Magnetization curves of an Ising model on the ABC-stacked triangular lattice, with J₁, J₂, J₃, J₄ and J₆

The infinite ABC-stacked triangular lattice consists of the integer points (x, y, z) with x − y ≡ z mod 3, with metric R² = x² + xy + y² + 4z². Each site has a spin σ = ±1, and H = Σ J σᵢσⱼ, counting each pair once, with couplings labelled by symmetry class.

class | R² | example | pairs per site
1 | 3 | (0,0,0) to (1,1,0) | 3
2 | 5 | (0,0,0) to (1,0,1) | 3
3 | 8 | (0,0,0) to (0,2,1) | 3
4 | 9 | (0,0,0) to (3,0,0) | 3
6 | 12 | (0,0,0) to (2,2,0) | 3

Bound the least energy per site E₀ at each magnetization M from 0 to 1, for (J₁, J₂, J₃, J₄, J₆) = (20, 2, 7, −1, 1) and (8, −3, −3, 3, 2).

With spatial averages M = ⟨σ⟩ and C = ⟨σᵢσⱼ⟩, the energy per site is E = 3J₁C₁ + 3J₂C₂ + 3J₃C₃ + 3J₄C₄ + 3J₆C₆. An inequality that holds in every state of a small cluster can be averaged over all the cluster's symmetry images. That makes it a linear constraint on these moments in any configuration, periodic or not. Below, a, b, c, … are the values on a cluster's sites, in order, and brackets give the classes of their pairs. Coexisting domains of two structures attain the chord between their points (M, E). Kanamori's method proves a chord to be E₀ by writing E minus the chord as a sum of nonnegative terms.

For (20, 2, 7, −1, 1), E = 60C₁ + 6C₂ + 21C₃ − 3C₄ + 3C₆. A search of periodic cells suggests these structures, with moments (M, C₁, C₂, C₃, C₄, C₆):
I: σ = −1 only where x + z ≡ 0 mod 2 (2-site cell); (0, −1/3, 1/3, −1, −1/3, 1); E = −35
II: σ = −1 only where x − z ≡ 0, 2 mod 5 (5-site cell); (1/5, −1/3, 1/5, −1/3, 7/15, −1/15); E = −137/5
III: σ = −1 only where y ≡ 0 mod 3 (3-site cell); (1/3, −1/3, 1/9, 1/9, 1, −1/3); E = −21
IV: σ = −1 only where y + 4z ≡ 0, 3 mod 8 (8-site cell); (1/2, 0, 1/3, 0, 2/3, 0); E = 0
V: σ = −1 only where 2x + z ≡ 0 mod 6 (6-site cell); (2/3, 1/3, 1/3, 1/3, 1, 1/3); E = 27
VI: σ = +1 everywhere; (1, 1, 1, 1, 1, 1); E = 87

On the triangle a (0,0,0), b (3,0,0), c (1,0,1) [ac in class 2; bc in 3; ab in 4], ⟨(b+c−a)²⟩ = 3 − 2C₂ + 2C₃ − 2C₄ ≥ 1, as the sum is odd, so L₁ = 1 − C₂ + C₃ − C₄ ≥ 0.
On the equilateral triangle a (2,−1,0), b (0,0,0), c (1,1,0) [all pairs in class 1], (a+b+c)² ≥ 1 gives L₂ = 1 + 3C₁ ≥ 0.
On the tetrahedron a (2,−1,0), b (0,0,0), c (1,1,0), d (1,0,1) [ab, ac, bc in 1; ad, bd, cd in 2], ⟨(a+b+c−d−1)²⟩ = 5 − 4M + 6C₁ − 6C₂ ≥ 1, so L₃ = 2 − 2M + 3C₁ − 3C₂ ≥ 0.
On the octahedron a (0,0,0), b (1,1,0), c (−1,2,0), d (1,0,1), e (−1,1,1), f (0,2,1) [ab, ac, bc, de, df, ef in 1; ad, ae, bd, bf, ce, cf in 2; af, be, cd in 3], ⟨(a+b+c+d+e+f−1)²⟩ = 7 − 12M + 12C₁ + 12C₂ + 6C₃ ≥ 1, so L₄ = 1 − 2M + 2C₁ + 2C₂ + C₃ ≥ 0.
On the centred hexagon a (2,−1,0), b (0,0,0), c (3,0,0), d (1,1,0), e (−1,2,0), f (2,2,0), g (0,3,0) [ab, ac, ad, bd, be, cd, cf, de, df, dg, eg, fg in 1; ae, af, bc, bg, cg, ef in 4; ag, bf, ce in 6], ⟨(a+b+c+2d+e+f+g−1)²⟩ = 11 − 16M + 36C₁ + 12C₄ + 6C₆ ≥ 1, so L₅ = 5 − 8M + 18C₁ + 6C₄ + 3C₆ ≥ 0.
Chord I–II is exact, as E − (38M − 35) = 9L₁ + 3L₂ + 3L₃ + 12L₄ + L₅ ≥ 0.
On the tetrahedron a (1,−2,0), b (3,0,0), c (−1,2,0), d (1,0,1) [ad, bd, cd in 3; ab, ac, bc in 6], ⟨(a+b+c+d−1)²⟩ = 5 − 8M + 6C₃ + 6C₆ ≥ 1, so L₆ = 2 − 4M + 3C₃ + 3C₆ ≥ 0.
Chord II–III is exact, as E − (48M − 37) = 3L₁ + 3L₂ + 7L₃ + 15L₄ + L₆ ≥ 0.
On (0,0,0), (2,2,0) [in class 6], L₇ = ⟨(1−a)(1−b)⟩ = 1 − 2M + C₆ ≥ 0.
On the sites of L₄, ⟨(a+b+c+d+e+f−3)²⟩ = 15 − 36M + 12C₁ + 12C₂ + 6C₃ ≥ 1, so L₈ = 7 − 18M + 6C₁ + 6C₂ + 3C₃ ≥ 0.
Chord III–IV is exact, as E − (126M − 63) = 3L₁ + (17/2)L₃ + (1/4)L₆ + (9/4)L₇ + (23/4)L₈ ≥ 0.
On (0,0,0), (0,2,1) [in class 3], L₉ = ⟨(1−a)(1−b)⟩ = 1 − 2M + C₃ ≥ 0.
On (0,0,0), (1,1,0) [in class 1], L₁₀ = ⟨(1−a)(1−b)⟩ = 1 − 2M + C₁ ≥ 0.
Chord IV–V is exact, as E − (162M − 81) = 3L₁ + 3L₇ + (3/2)L₈ + (27/2)L₉ + 51L₁₀ ≥ 0.
On (0,0,0), (1,0,1) [in class 2], L₁₁ = ⟨(1−a)(1−b)⟩ = 1 − 2M + C₂ ≥ 0.
Chord V–VI is exact, as E − (180M − 93) = 3L₇ + 21L₉ + 60L₁₀ + 6L₁₁ + 3(1 − C₄) ≥ 0.

So in a field, with energy E − hM, M = 0 for 0 < h < 38, M = 1/5 for 38 < h < 48, M = 1/3 for 48 < h < 126, M = 1/2 for 126 < h < 162, M = 2/3 for 162 < h < 180 and M = 1 for h > 180. A linear program at fixed M also bounds E₀, starting from the range that the one-site moment leaves each term alone (Fréchet's inequalities). The table gives its bound at the M of I, II, III, IV and V as larger clusters are admitted, and the worst gap there, relative to the 35 by which I beats a random arrangement with the same M, which has E = 0.

M | 0 | 1/5 | 1/3 | 1/2 | 2/3 | gap
each term alone (Fréchet) | −93 | −57 | −33 | −3 | 27 | 166%
plus L on ≤ 3 sites | −53 | −41 | −33 | −3 | 27 | 51%
plus L on ≤ 4 sites | −49 | −193/5 | −95/3 | −3 | 27 | 40%
plus L on ≤ 6 sites | −37 | −137/5 | −21 | 0 | 27 | 5.7%
plus L on ≤ 7 sites | −35 | −137/5 | −21 | 0 | 27 | 0

For (8, −3, −3, 3, 2), E = 24C₁ − 9C₂ − 9C₃ + 9C₄ + 6C₆. The candidates are:
VII: σ = −1 only where y ≡ 0 mod 2 (2-site cell); (0, −1/3, −1/3, 1, −1/3, 1); E = −11
VIII: σ = −1 only where 2x − y + 4z ≡ 0, 1, 3, 8 mod 10 (10-site cell); (1/5, −1/5, −1/5, 11/15, −1/5, 7/15); E = −43/5
IX: σ = −1 only where 2x − 5y + 4z ≡ 0, 6 mod 18 (6-site cell); (1/3, −1/9, −1/9, 7/9, −1/9, 5/9); E = −19/3
X: σ = −1 only at (0,0,0), with periods (2,0,−1), (2,−2,1), (0,2,1) (4-site cell); (1/2, 0, 0, 1, 0, 1); E = −3
XI: σ = −1 only where 2x − 5y + 4z ≡ 0 mod 18 (6-site cell); (2/3, 1/3, 1/3, 7/9, 1/3, 5/9); E = 13/3
VI: M = 1, E = 21

On the centred triangle a (0,0,0), b (3,0,0), c (1,1,0), d (0,3,0) [ac, bc, cd in 1; ab, ad, bd in 4], ⟨(a+b+c+d−1)²⟩ = 5 − 8M + 6C₁ + 6C₄ ≥ 1, so L₁₂ = 2 − 4M + 3C₁ + 3C₄ ≥ 0.
On a (1,−2,0), b (2,−1,0), c (0,0,0), d (3,0,0), e (1,1,0), f (−1,2,0), g (1,0,1) [ab, ac, bc, bd, be, ce, cf, de, ef in 1; bg, cg, eg in 2; ag, dg, fg in 3; ae, bf, cd in 4; ad, af, df in 6], ⟨(a+b+c+d+e+f−2g−1)²⟩ = 11 − 8M + 18C₁ − 12C₂ − 12C₃ + 6C₄ + 6C₆ ≥ 1, so L₁₃ = 5 − 4M + 9C₁ − 6C₂ − 6C₃ + 3C₄ + 3C₆ ≥ 0.
Chord VII–VIII is exact, as E − (12M − 11) = (1/2)L₅ + (1/2)L₁₂ + (3/2)L₁₃ ≥ 0.
On the rhombus a (2,−1,0), b (0,0,0), c (3,0,0), d (1,1,0) [ab, ac, ad, bd, cd in 1; bc in 4], ⟨(a+b+c+d−1)²⟩ = 5 − 8M + 10C₁ + 2C₄ ≥ 1, so L₁₄ = 2 − 4M + 5C₁ + C₄ ≥ 0.
On the sites of L₅, ⟨(a+b+c+d+e+f+g−2)²⟩ = 11 − 28M + 24C₁ + 12C₄ + 6C₆ ≥ 1, so L₁₅ = 5 − 14M + 12C₁ + 6C₄ + 3C₆ ≥ 0.
Chord VIII–IX is exact, as E − (17M − 12) = (1/4)L₁₂ + (3/2)L₁₃ + (3/4)L₁₄ + (1/2)L₁₅ ≥ 0.
On the sites of L₅, ⟨(a+b+c+2d+e+f+g−3)²⟩ = 19 − 48M + 36C₁ + 12C₄ + 6C₆ ≥ 1, so L₁₆ = 3 − 8M + 6C₁ + 2C₄ + C₆ ≥ 0.
Chord IX–X is exact, as E − (20M − 13) = (1/2)L₁₂ + (3/2)L₁₃ + (3/2)L₁₆ ≥ 0.
On a (0,0,0), b (1,1,0), c (2,2,0), d (0,2,1) [ab, bc in 1; bd in 2; ad, cd in 3; ac in 6], ⟨(a+b+c−d−1)²⟩ = 5 − 4M + 4C₁ − 2C₂ − 4C₃ + 2C₆ ≥ 1, so L₁₇ = 2 − 2M + 2C₁ − C₂ − 2C₃ + C₆ ≥ 0.
On a (1,−2,0), b (0,0,0), c (3,0,0), d (1,1,0), e (1,0,1) [ab, bd, cd in 1; be, de in 2; ae, ce in 3; ad, bc in 4; ac in 6], ⟨(a+b+c+d−e−2)²⟩ = 9 − 12M + 6C₁ − 4C₂ − 4C₃ + 4C₄ + 2C₆ ≥ 1, so L₁₈ = 4 − 6M + 3C₁ − 2C₂ − 2C₃ + 2C₄ + C₆ ≥ 0.
On a (2,−1,0), b (0,0,0), c (3,0,0), d (1,1,0), e (−1,2,0), f (1,0,1) [ab, ac, ad, bd, be, cd, de in 1; af, bf, df in 2; cf, ef in 3; ae, bc in 4; ce in 6], ⟨(a+b+c+d+e−f−3)²⟩ = 15 − 24M + 14C₁ − 6C₂ − 4C₃ + 4C₄ + 2C₆ ≥ 1, so L₁₉ = 7 − 12M + 7C₁ − 3C₂ − 2C₃ + 2C₄ + C₆ ≥ 0.
On the sites of L₅, ⟨(a+b+c+d+e+f+g−4)²⟩ = 23 − 56M + 24C₁ + 12C₄ + 6C₆ ≥ 1, so L₂₀ = 11 − 28M + 12C₁ + 6C₄ + 3C₆ ≥ 0.
Chord X–XI is exact, as E − (44M − 25) = (3/2)L₁₇ + (3/2)L₁₈ + (3/2)L₁₉ + (1/2)L₂₀ ≥ 0.
On (0,0,0), (3,0,0) [in class 4], L₂₁ = ⟨(1−a)(1−b)⟩ = 1 − 2M + C₄ ≥ 0.
On the sites of L₆, ⟨(a+b+c−d−1)²⟩ = 5 − 4M − 6C₃ + 6C₆ ≥ 1, so L₂₂ = 2 − 2M − 3C₃ + 3C₆ ≥ 0.
Chord XI–VI is exact, as E − (50M − 29) = 3L₁₀ + 3L₁₉ + 3L₂₁ + L₂₂ ≥ 0.
So M = 0 for 0 < h < 12, M = 1/5 for 12 < h < 17, M = 1/3 for 17 < h < 20, M = 1/2 for 20 < h < 44, M = 2/3 for 44 < h < 50 and M = 1 for h > 50. At M = 0 the linear program's bound, with Fréchet's inequalities always kept, drops from −11 to −12 without L₅, −35/3 without L₁₂ and −91/5 without L₁₃. No other single L matters there.

The searches whose results were kept took 0.1 s, with candidate clusters and inequalities already listed.